Six pairs in 12 levels of a Dirac cone, with two bands

A grain has 12 twofold levels at ε₁, …, ε₁₂ = 0, 0.5, 1.1, 1.8, 2.6, 3.8, 7.2, 8.4, 9.2, 9.9, 10.5, 11. With b_i† creating a pair in level i and n_i = b_i†b_i = 0 or 1, H = Σ 2ε_i n_i − Σ G_ij b_i†b_j, where G_ij = 0.8 among odd levels, 0.4 among even ones and 0.1 between the two. Bound the lowest energy E of 12 electrons that are all paired (924 states).

Bounds are rounded outwards (lower ones down, upper ones up). Gaps come from the printed numbers.

The best single filling of six levels gives E ≤ 19.6 − 3.6 = 16. Second-order perturbation theory lowers that by 0.8²/9.2 + 0.8²/12.2 + 0.8²/13.2 + 0.8²/14.4 + … (36 terms) ≈ 0.506, to 15.494, which the bounds below show to be over E. ⟨H⟩ is linear in the positive matrix P_ij = ⟨b_i†b_j⟩ of trace 6, and a single pair's energies are ≥ −1.53, 0.47, 1.51, 3.20, …, so E ≥ 6·(−1.53) = −9.18. Yang's cap of 6·7/12 = 7/2 on P's eigenvalues gives E ≥ (7/2)·(−1.53) + (5/2)·0.47 ≥ −4.18.

Projected BCS gives E ≤ 15.4604 and diagonalization gives E ≤ 15.3611, a gain of 0.6389 on the single filling, and gaps are shares of that. Minimizing ⟨H⟩ under more and more conditions that every state obeys (⪰ 0 marks a Gram matrix) gives lower bounds:
(1) P ⪰ 0, ⟨n_i⟩ ≤ 1 and Σ⟨n_i⟩ = 6 (78 moments, 40 ms): E ≥ 3.9922, gap 1779%. This optimum has |P(1,2)| = 1.00, above √((1 − ⟨n₁⟩)(1 − ⟨n₂⟩)) = √((1 − 1.00)(1 − 1.00)), which (2) forbids.
(2) Holes, ⟨b_i b_j†⟩ ⪰ 0 (78 moments, 30 ms): E ≥ 15.3466, gap 2.3%.
(3) Positive density matrices for all 66 sets of two levels (144 moments, 0.2 s): E ≥ 15.3466, no gain to these digits.
(4) ⟨n_i n_j⟩ ⪰ 0 and Σ_j ⟨n_i n_j⟩ = 6⟨n_i⟩ (144 moments, 0.2 s): E ≥ 15.3473, gap 2.2%.
(5) The 24 matrices ⟨m b_i†b_j + (1 − m) b_j b_i†⟩ ⪰ 0, with m = n_k or 1 − n_k and i, j ≠ k (144 moments, 0.3 s): E ≥ 15.3473, no gain to these digits.
(6) Both halves of (5) separately, with Σ_(k≠i,j) ⟨n_k b_i†b_j⟩ = 5 P_ij for i ≠ j (804 moments, 0.8 s): E ≥ 15.3550, gap 0.95%.
At (5), dropping (2) gives 15.3293, (3) gives 15.3466 and (4) gives 15.3466.

Some of the moments at some of these optima (uncertified), beside the trial states':
optimum | (1) | (2) | (4) | (6) | projected BCS | diagonalization
⟨n₁⟩ | 1.00 | 0.99 | 0.99 | 0.99 | 0.99 | 0.99
⟨n₃⟩ | 1.00 | 0.98 | 0.99 | 0.99 | 0.99 | 0.99
⟨n₄⟩ | 1.00 | 1.00 | 1.00 | 1.00 | 1.00 | 1.00
⟨n₅⟩ | 1.00 | 0.98 | 0.98 | 0.98 | 0.98 | 0.98
⟨n₆⟩ | 0.68 | 0.99 | 0.99 | 0.99 | 1.00 | 0.99
⟨n₇⟩ | 0.15 | 0.03 | 0.03 | 0.03 | 0.02 | 0.03
⟨n₈⟩ | 0.02 | 0.01 | 0.01 | 0.01 | 0.001 | 0.005
⟨n₉⟩ | 0.07 | 0.01 | 0.01 | 0.01 | 0.01 | 0.01
⟨n₁₀⟩ | 0.01 | 0.003 | 0.003 | 0.003 | 0.0008 | 0.003
⟨n₁₂⟩ | 0.01 | 0.002 | 0.002 | 0.002 | 0.0006 | 0.002
P(6,1) | 0.83 | 0.005 | 0.01 | 0.005 | 0.01 | 0.004
P(6,5) | 0.83 | 0.01 | 0.01 | 0.01 | 0.01 | 0.01
P(6,7) | 0.32 | 0.03 | 0.04 | 0.03 | 0.04 | 0.03
P(6,8) | 0.12 | 0.05 | 0.05 | 0.05 | 0.01 | 0.05
P(6,12) | 0.08 | 0.03 | 0.03 | 0.03 | 0.01 | 0.03
P's top eigenvalue | 6.00 | 1.08 | 1.08 | 1.07 | 1.07 | 1.07

So E is 15.3550 to 15.3611, with the lower bound from step (6), whose own certificate isn't printed. Other sectors are bounded by separate runs of step (6) and of the trial states. With levels 6 and 7 blocked by single electrons (energy 3.8 + 7.2) and five pairs in the rest, the total is 19.4615 to 19.4626. Breaking that pair changes the energy by 4.1004 to 4.1076, against 3.4 without interaction. With levels 5 and 7 blocked by single electrons (energy 2.6 + 7.2) and five pairs in the rest, the total is 21.1256 to 21.1264. Breaking that pair changes the energy by 5.7645 to 5.7714, against 4.6 without interaction.